Ten spins with all-to-all anisotropic exchange: bounds from sums of squares

Ten spins ½ in a fully symmetric state have ferromagnetic couplings along x and antiferromagnetic ones along y, in a field (0, 0, 10). On the 11 states of S = 5, with [S_x, S_y] = iS_z,
H = −S_x² + S_y² − 10 S_z.
Bound the lowest eigenvalue E.

Bounds are rounded outwards (lower ones down, upper ones up). Gaps and percentages come from the printed numbers, unless stated otherwise.

A coherent state along the unit vector n has ⟨S_x²⟩ = 22.5 n_x² + 2.5, so ⟨H⟩ = −22.5 n_x² + 22.5 n_y² − 50 n_z. At n = (0, 0, 1), E ≤ −50.00. At the unrounded minimum the curvatures of ⟨H⟩/S are 1.000 and 19.00, so harmonic fluctuations would lower its −50.000 by (√19.00 − √1.000)²/4, to −52.821 (uncertified). With m the projection on the unrounded best n, the states m = 4 and 3 lie 10.0 and 20.0 above m = 5, and |⟨5|H|3⟩| ≈ 6.71. Mixing m ≥ 3 gives E ≤ −52.041, m ≥ 1 gives E ≤ −52.435 and m ≥ −3 gives E ≤ −52.479.

Berezin–Lieb. H is an integral over coherent-state projectors, which resolve the identity, of a function found by S_x → 6 n_x and S_x² → 6·6.5 n_x² − 3. So E is at least that function's minimum on the sphere. The function is −39 n_x² + 39 n_y² − 60 n_z. Adding 39 (n² − 1) and completing squares, E ≥ −39 − 30²/39 ≥ −62.08.

Real squares. Adding 1 times the Casimir S_x² + S_y² + S_z² = 30 gives H + 30 = 2 S_y² + S_z² − 10 S_z. Completing each square, E ≥ −30 − 5² ≥ −55.00. Equality would need the sharp values S_y = 0 and S_z = 5, against ΔS_x ΔS_y ≥ |⟨S_z⟩|/2 = 2.5.

Complex squares are positive too, and bring in the commutators:
A = 0.08 S_x + 0.4 iS_y, A†A = 0.0064 S_x² + 0.16 S_y² − 0.032 S_z,
B = 1.08 S_z − 4.8, B†B = 1.1664 S_z² − 10.368 S_z + 23.04.
With 1.08 times the Casimir,
H + 32.4 = 0.08 S_x² + 2.08 S_y² + 1.08 S_z² − 10 S_z = A†A/0.08 + B†B/1.08 + r S_y² − 4.8²/1.08,
where r = 2.08 − 0.4²/0.08 ≈ 0.080 > 0. So E ≥ −32.4 − 4.8²/1.08 ≥ −53.74.

Diagonalization gives E ≤ −52.47998, which is about 2.48 below the best coherent state's −50.000. Gaps are shares of that 2.48. The ground state's unrounded moments give ⟨A†A/0.08⟩ ≈ 0.43, ⟨B†B/1.08⟩ ≈ 0.75 and ⟨r S_y²⟩ ≈ 0.072. The harmonic estimate is too low by 14%. The best sums of squares of polynomials of degree d in the spin give these bounds, beside the (uncertified) moments of their dual solutions. Each row has its own certificate, which isn't printed, so d = 1 can beat the rounded squares above.
d | operators | E ≥ | gap | ⟨S_x²⟩ | ⟨S_y²⟩ | ⟨S_z²⟩ | ⟨S_z⟩ | time
1 | 4 | −53.68909 | 49% | 10.40 | 0.46 | 19.14 | 4.37 | 20 ms
2 | 9 | −52.48068 | 0.028% | 6.34 | 0.90 | 22.76 | 4.70 | 50 ms
3 | 16 | −52.47999 | 0.00040% | 6.33 | 0.90 | 22.77 | 4.70 | 0.2 s
exact | – | −52.47999 | – | 6.33 | 0.90 | 22.77 | 4.70 | –

For other spins, with the linear terms multiplied by S/5, the energy, that scale and each method's gap are below. The row S = 5 uses the figures above, and the others unrounded ones.
S | E ≤ | scale | Berezin–Lieb | real squares | d = 1 | d = 2
5/2 | −13.48 | 0.987 | 606% | 153% | 83% | ≤0.01%
5 | −52.47 | 2.48 | 387% | 102% | 49% | 0.028%
10 | −205.83 | 5.83 | 280% | 71% | 31% | 0.045%
20 | −813.15 | 13.2 | 221% | 52% | 21% | 0.055%